The best order of 9 unequal inverse-square repellers on a ring

9 classical particles move on a circle of radius 1: 5 of kind A (charge q = 2), 1 of kind B (charge q = 6) and 3 of kind C (charge q = 9). A pair at chord distance r adds qq′/r². Find the order in the ground state, and enclose its energy E₀.

Bounds, including the cost of other orders, are rounded outwards (lower ones down, upper ones up), and the closest rival's energy down and its slack up. Percentages come from the printed bounds.

Clusters first. Each pair is best off diametrically opposite, which gives AA 10 × 1, AB 5 × 3, AC 15 × 4.5, BC 3 × 13.5, CC 3 × 20.25. So E₀ ≥ 193.75. The sum of a triple's three such pair energies has the minimum (certified as below) AAA 4.000 (×10), AAB 9.000 (×10), AAC 12.541 (×30), ABC 26.268 (×15), ACC 36.000 (×15), BCC 62.606 (×3), CCC 81.000 (×1). Each pair lies in 7 triples, and dividing the total by 7 gives E₀ ≥ 244.15. The 126 clusters of 4, divided by 21, give 292.98. The 126 clusters of 5, divided by 35, give 342.94.

In a fixed cyclic order a pair's angle θ stays between 0 and 2π, and with r = 2 sin(θ/2) its energy has a second derivative of at least (1/8)qq′. Under shifts δ with Σqδ = 0, the pairs' Taylor terms ½ × (1/8)qq′(δ − δ′)² add up to (43/16)Σqδ², as Σq = 43. So trial angles with net torques G (per radian) bound their whole order by E ≥ E_trial − Σ (4/43)G²/q. Take AACABACAC at 0, 27.4, 69.5, 112.3, 150.1, 187.9, 230.8, 274.3, 317.8 degrees. For each later particle, a row gives the distance, the pair energy and the torque on that particle, each calculated from the angles.
A₁ | 0.474, 17.8278, 73.132 | 1.14, 13.8506, 19.966 | 1.661, 1.4498, 0.972 | 1.932, 3.2139, 0.858 | 1.995, 1.0048, −0.069 | 1.807, 5.5146, −2.619 | 1.36, 2.1621, −2.331 | 0.72, 34.7228, −89.986
A₂ | 0.718, 34.8805, 90.63 | 1.35, 2.1951, 2.4 | 1.755, 3.8955, 2.128 | 1.971, 1.0295, 0.177 | 1.958, 4.693, −0.972 | 1.669, 1.4364, −0.949 | 1.141, 13.8158, −19.878
C₃ | 0.73, 33.8003, 86.248 | 1.294, 32.2706, 38.052 | 1.718, 6.0991, 3.636 | 1.973, 20.799, 3.425 | 1.953, 4.7175, −1.037 | 1.655, 29.5675, −20.056
A₄ | 0.648, 28.5925, 83.512 | 1.226, 2.662, 3.432 | 1.719, 6.0928, 3.625 | 1.975, 1.0251, 0.162 | 1.951, 4.7304, −1.07
B₅ | 0.648, 28.5925, 83.512 | 1.295, 32.2043, 37.907 | 1.768, 3.841, 2.034 | 1.988, 13.6567, 1.472
A₆ | 0.731, 33.6503, 85.645 | 1.369, 2.134, 2.272 | 1.812, 5.483, 2.563
C₇ | 0.741, 32.7719, 82.143 | 1.377, 42.7367, 45.035
A₈ | 0.741, 32.7719, 82.143
particle | G | slack
A₁ | 0.077 | 0.00028
A₂ | −0.404 | 0.0076
C₃ | 0.328 | 0.0011
A₄ | −0.041 | 7.8×10⁻⁵
B₅ | −0.375 | 0.0022
A₆ | 0.208 | 0.0020
C₇ | −0.167 | 0.00029
A₈ | 0.151 | 0.0011
C₉ | 0.223 | 0.00051
The rows' pair energies sum to 79.7464 + 61.9458 + 127.254 + 43.1028 + 78.2945 + 41.2673 + 75.5086 + 32.7719. The minimum for AACABACAC is therefore in [539.876, 539.892].

trial for AACABACAC | lower | upper | gap/E₀
equal spacing | −80 | 554 | 117%
equilibrium rounded to 5° | 307 | 544 | 44%
equilibrium rounded to 1° | 530.6 | 540.1 | 1.8%
equilibrium rounded to 0.1° | 539.876 | 539.892 | 0.0030%
Measured from the final upper bound, the cluster bounds leave 64%, 55%, 46% and 36%.

The closest rival, AABACACAC, taken at 0, 26.9, 63.6, 101.2, 144, 187.5, 231.1, 274.7, 318.2, has the torques −0.032, 1.12, −0.913, 0.374, −0.554, 0.3, 0.407, −0.04, −0.662, so it can't go below its energy less its slack, 540.741 − 0.092 = 540.649. Certifying all 28 orders (up to rotation and reflection) at their equilibria, in interval arithmetic, took 0.07 s. The table has the lowest 14 and the highest two.
rank | order | spacings, each to the nearest degree | E, at least
1 | AACABACAC | 27, 42, 43, 38, 38, 43, 44, 44, 42 | 539.8911
2 | AABACACAC | 27, 37, 38, 43, 44, 44, 44, 43, 42 | 540.740
3 | AACAACABC | 27, 42, 42, 27, 42, 43, 38, 56, 42 | 542.26
4 | AABCAACAC | 27, 37, 56, 42, 27, 42, 43, 43, 42 | 542.79
5 | AABCACAAC | 27, 37, 56, 44, 43, 42, 27, 42, 42 | 542.93
6 | AAACACABC | 27, 27, 42, 43, 43, 43, 38, 56, 42 | 543.68
7 | AAACABCAC | 26, 26, 41, 43, 38, 56, 44, 43, 42 | 543.82
8 | AAABCACAC | 26, 26, 36, 56, 44, 44, 43, 43, 41 | 544.72
9 | AABACAACC | 27, 37, 37, 43, 42, 27, 42, 63, 42 | 544.73
10 | AABACCAAC | 27, 37, 38, 43, 63, 42, 27, 42, 42 | 544.86
11 | AAACABACC | 27, 26, 41, 43, 38, 38, 43, 63, 42 | 545.44
12 | AABAACACC | 27, 36, 36, 27, 42, 43, 44, 63, 42 | 545.86
13 | AAACAACBC | 26, 26, 41, 42, 27, 42, 57, 56, 42 | 546.51
14 | AAABACACC | 26, 26, 36, 37, 43, 43, 44, 63, 42 | 546.80
27 | AAAAACBCC | 26, 25, 25, 26, 41, 56, 57, 63, 41 | 555.58
28 | AAAAABCCC | 26, 25, 25, 26, 36, 55, 63, 63, 41 | 558.61
The first equilibrium's energy is at most 539.8912. So 539.8911 ≤ E₀ ≤ 539.8912, and the ground state is AACABACAC. Any inequivalent order costs at least 0.84 more, about 0.16% of E₀.